Bounds on the magnetization curve of the spin-1/2 Heisenberg antiferromagnet on the hyperhoneycomb lattice, J = (1, 1/2)

Spins 1/2 sit on the infinite hyperhoneycomb lattice (the three-coordinated net (10,3)-b). Its 3D cell has four sites (A1 to A4), and A2(0,1,0) is A2 shifted by (0,1,0) cells. Each cell's six bonds form two symmetry classes:
class 1, J₁ = 1: A1–A4, A2–A3 (making dimers)
class 2, J₂ = 1/2: A1–A2, A1–A2(0,1,0), A3–A4(0,0,−1), A3–A4(1,0,−1) (making chains)
H = Σ J Sᵢ·Sⱼ − h Σ Sᶻᵢ counts each bond once, with ħ = 1. Bound the ground-state energy per site e at every h ≥ 0, and the field h* at which all spins become polarized.

Decimal bounds and ranges are rounded outwards (lower ends down, upper ends up). Gaps come from the rounded bounds.

Let c₁, c₂ be the mean of ⟨S·S⟩ over each class, and m that of ⟨Sᶻ⟩. Then e = (1/2)c₁ + (1/2)c₂ − hm. A piece with total spin T has Tᶻ ≤ T, so any rising line under its levels, plotted against T, is an operator inequality in Tᶻ. Averaged over the piece's symmetry copies, it holds for these means in any state. S₁, S₂, … are a piece's spins as listed, and a sum of spins shares its letter with its quantum number.

The bond A1–A4 has levels −3/4, 1/4 at T = 0, 1, so c₁ ≥ max[−3/4, 2m − 3/4].
The bond A1–A2 likewise gives c₂ ≥ max[−3/4, 2m − 3/4].
(a) On the three-arm star {A1, A2, A4, A2(0,1,0)}, K = S₂+S₃+S₄ and T = S₁+K give S₁·K = (1/2)T(T+1) − (1/2)K(K+1) − 3/8. Its lowest level for each T is −3/4, −5/4, 3/4 at T = 0, 1, 2, and Tᶻ averages to 4m. So
  c₁ + 2c₂ ≥ max[−5/4, 8m − 13/4].

Minimizing e under these, with c₁ ≤ 1/4, c₂ ≤ 1/4 and |m| ≤ 1/2, gives a broken line:
h | optimal c₁, c₂ | optimal m | e ≥
0 to 1/2 | −3/4, −1/4 | 0 | −1/2
1/2 to 2 | −5/12, −5/12 | 1/6 | −5/12 − (1/6)h
above 2 | 1/4, 1/4 | 1/2 | 1/4 − (1/2)h
As e is concave in h, and its slope is at least −1/2, only the corners need proof, each by a positive combination of the inequalities:
  h = 0: e = (1/4)c₁ + (1/4)(c₁ + 2c₂) ≥ −3/16 − 5/16 = −1/2
  h = 1/2: e = (1/4)(c₁ − 2m) + (1/4)(c₁ + 2c₂) ≥ −3/16 − 5/16 = −1/2
  h = 2: e = (1/2)(c₁ − 2m) + (1/2)(c₂ − 2m) ≥ −3/8 − 3/8 = −3/4

Trial states give upper bounds. In the cone state the spins have azimuth 0° at A1, 180° at A2, 0° at A3, 180° at A4 in every cell, and one polar angle θ. So e ≤ −(1/4) sin²θ + (1/4) cos²θ − (1/2)h cos θ, which is least at cos θ = (1/2)h, up to 1.
State 1 has each class-1 bond at its lowest level with T = Tᶻ = 0: c₁ = −3/4, c₂ = 0 and m = 0, so e ≤ −3/8.
State 2 has all spins up: c₁ = 1/4, c₂ = 1/4 and m = 1/2, so e ≤ 1/4 − (1/2)h.

The pieces are added one at a time below. Gaps are relative to 0.375, the size of the trial energy at h = 0. The last column is what the inequalities allow once e is at most the trial energy, before that is rounded.
h | e ≥ from bonds | with (a) | e ≤ | gap | m over its saturated value
0 | −0.750 | −0.500 | −0.375 (state 1) | 33% | ≤ 0.38
0.5 | −0.750 | −0.500 | −0.375 (state 1) | 33% | ≤ 0.50
1 | −0.750 | −0.584 | −0.375 (state 1) | 56% | ≤ 0.75
1.5 | −0.750 | −0.667 | −0.531 (cone) | 36% | 0.06 to 0.88

Above h = 2 the lower bound equals the polarized state's energy, so h* ≤ 2. The cone is lower than that state up to h = 2. So h* = 2 exactly.